Young-diagram inequalities for the SU(5) ladder with unequal legs

For each n ∈ ℤ, the sites aₙ and bₙ have five states (colours), P swaps two sites, and

H = Σₙ [2 P(aₙ, aₙ₊₁) + P(bₙ, bₙ₊₁) + 3 P(aₙ, bₙ)].

Bound the ground-state energy per cell, e, in exact rationals.

Bounds are rounded outwards (lower ones down, upper ones up), but values after ≈ are rounded to the nearest. The gap and percentages come from the printed bounds.

Averaged over n, let x = ⟨P(aₙ, aₙ₊₁)⟩, y = ⟨P(bₙ, bₙ₊₁)⟩ and z = ⟨P(aₙ, bₙ)⟩, so that e = 2x + y + 3z. A block here is two groups of sites, with one coupling inside each and one between them. The sum P(A) of all swaps in a group equals Σ(column − row) over the boxes of its Young diagram, which has at most five rows and is written by row lengths. The swaps across are P(A; B) = P(A ∪ B) − P(A) − P(B), and α⊗β → γ gives the diagrams of A, B and A ∪ B. A block's lowest level, averaged over its images under the lattice's symmetries, is a linear inequality on the means, and a linear program combines these.

Single bonds give x ≥ −1, y ≥ −1 and z ≥ −1, so e ≥ −2 − 1 − 3 = −6. Such blocks of three, four, five or six gain nothing in x, y and z alone.

Bring in the uncoupled p = ⟨P(aₙ, bₙ₊₁) + P(bₙ, aₙ₊₁)⟩/2, which must cancel in the end:
- P(a₁, b₁, a₃, b₃; a₂, b₂) is least for [211]⊗[11] → [21111], at −9 + 2 + 1 = −6, so x + y + 2p ≥ −3.
- 2P(b₁, a₂; a₁) − P(b₁, a₂) is least for [11]⊗[1] → [111], at 2(−3 + 1) − (−1) = −3, tied with [2]⊗[1] → [21], so 2x + 2z − p ≥ −3.
- 2P(b₁, a₂; b₂) − P(b₁, a₂) is least for [11]⊗[1] → [111], at 2(−3 + 1) − (−1) = −3, tied with [2]⊗[1] → [21], so 2y + 2z − p ≥ −3.
Then e = (1/2)(x + y + 2p) + (3/4)(2x + 2z − p) + (1/4)(2y + 2z − p) + z ≥ −3/2 − 9/4 − 3/4 − 1 = −11/2 = −5.5. An optimal point is x = −5/6, y = −5/6, z = −1, p = −2/3.

Bring in the uncoupled q = ⟨P(aₙ, aₙ₊₂)⟩ and r = ⟨P(bₙ, bₙ₊₂)⟩, which must cancel in the end:
- P(a₁, b₂, b₃; b₁, a₂, a₃) is least for [111]⊗[21] → [21111], at −9 + 3 − 0 = −6, tied with [21]⊗[111] → [21111], so x + y + 3z + 2p + q + r ≥ −6.
- 3P(a₁, b₂, a₃; a₂) − P(a₁, b₂, a₃) is least for [111]⊗[1] → [1111], at 3(−6 + 3) − (−3) = −6, tied with [21]⊗[1] → [211] and [3]⊗[1] → [31], so 6x + 3z − 2p − q ≥ −6.
- P(a₁, b₂, b₃, a₄; a₂, a₃) − P(a₂, a₃) is least for [1111]⊗[2] → [21111], at (−9 + 6 − 1) − 1 = −5, tied with [211]⊗[11] → [21111], [211]⊗[2] → [2211] and [22]⊗[2] → [222], so x + 2z + 2p + 2q ≥ −5.
- 2P(b₁, b₃; b₂) − P(b₁, b₃) is least for [11]⊗[1] → [111], at 2(−3 + 1) − (−1) = −3, tied with [2]⊗[1] → [21], so 4y − r ≥ −3.
- 2P(b₁, b₃; a₂) − P(b₁, b₃) is least for [11]⊗[1] → [111], at 2(−3 + 1) − (−1) = −3, tied with [2]⊗[1] → [21], so 4p − r ≥ −3.
Then e = (17/79)(x + y + 3z + 2p + q + r) + (23/79)(6x + 3z − 2p − q) + (3/79)(x + 2z + 2p + 2q) + (31/158)(4y − r) + (111/79)z + (3/158)(4p − r) ≥ −102/79 − 138/79 − 15/79 − 93/158 − 111/79 − 9/158 = −417/79 ≈ −5.2785. An optimal point is x = −63/79, y = −54/79, z = −1, p = −54/79, q = −33/79, r = 21/79.

All two-group blocks of up to six among seven consecutive sites (ordered a₁, b₁, a₂, …), with 10 unknowns, give e ≥ −21/4 = −5.25 from 6 inequalities, a separate certificate that is not printed. The uncoupled p, q and r were picked with hindsight, by trying subsets of the means in this program's certificate.

From above, take products of antisymmetrized blocks. A swap is −1 inside one, and between blocks its mean is the chance of equal colours. Periods of 1, 2, 3, 4 and 5 cells were searched.
- Single sites, repeated every two cells: give colour 1 to a₁, b₂ and colour 2 to b₁, a₂. Then x = 0, y = 0 and z = 0, so e ≤ 0.
- Pairs, repeated every two cells: antisymmetrize a₁b₁ in colours {1, 2} and a₂b₂ in colours {3, 4}. Then x = 0, y = 0 and z = −1, so e ≤ −3.
- Up to five sites, repeated every four cells: antisymmetrize a₁b₁a₂b₂ in colours {1, 2, 3, 4} and a₃b₃a₄b₄ in colours {1, 2, 3, 5}. Then x = (−2×1 + 2×3/16)/4 = −13/32, y = (−2×1 + 2×3/16)/4 = −13/32 and z = −1, so e ≤ −135/32 ≈ −4.2188.

Numerically, weighted clusters of 7 sites certify e ≥ −5.124 (0.3 s), and a matrix-product state of bond dimension 32 certifies e ≤ −4.642 (16 s). The gap between the rational bounds −21/4 (from all two-group blocks) and −135/32 is 1.031, about 18% of the best upper bound's depth below the infinite-temperature energy of 1.2.

The matrix-product state has x = −0.572, y = −0.525, z = −0.991, p = −0.527, q = 0.169 and r = 0.226 (uncertified).